Pairing the squares of a quadratic Hamiltonian

A particle in the plane has coordinates x, y and momenta p, q, with [x, p] = [y, q] = i. Find the lowest energy E₀ of H = (p − y)² + (x + y + q)² + (3x)² + (3y − p)².

E₀ is rounded down, and the product state's energy is rounded up. Percentages come from the rounded numbers as printed.

Number the squared operators in order, with [Lⱼ, Lₖ] = icⱼₖ. Then Lⱼ² + Lₖ² ≥ |cⱼₖ|, the difference being (Lⱼ ± iLₖ)†(Lⱼ ± iLₖ). The pairings give
  c₁₂ = −1 − 1 = −2 and c₃₄ = −3: H ≥ 5
  c₁₃ = −3 and c₄₂ = 1 + 3 = 4: H ≥ 7
  c₁₄ = 0 and c₂₃ = 0: H ≥ 0

Rotating L₂, L₃ and L₄ keeps H, and turns the first pairing's bound into n·(e ± b) for any unit vector n, where e and b are the two columns above. A rotation of all four makes two pairs that commute with each other, so the best n is sharp. Here e + b = (−5, 1, 0) and e − b = (1, −7, 0), with squared lengths 26 and 50. So E₀ = 5√2 > 7.071.

With symmetrized products, H = 10x² + 2xy + 2xq + 11y² − 8yp + 2yq + 2p² + q². The best centred product state has √(10·2) + √(11·1 − 1²) = 2√5 + √10 < 7.635, which is 8.0% too high, while the best plain pairing, 7, is 1.0% too low.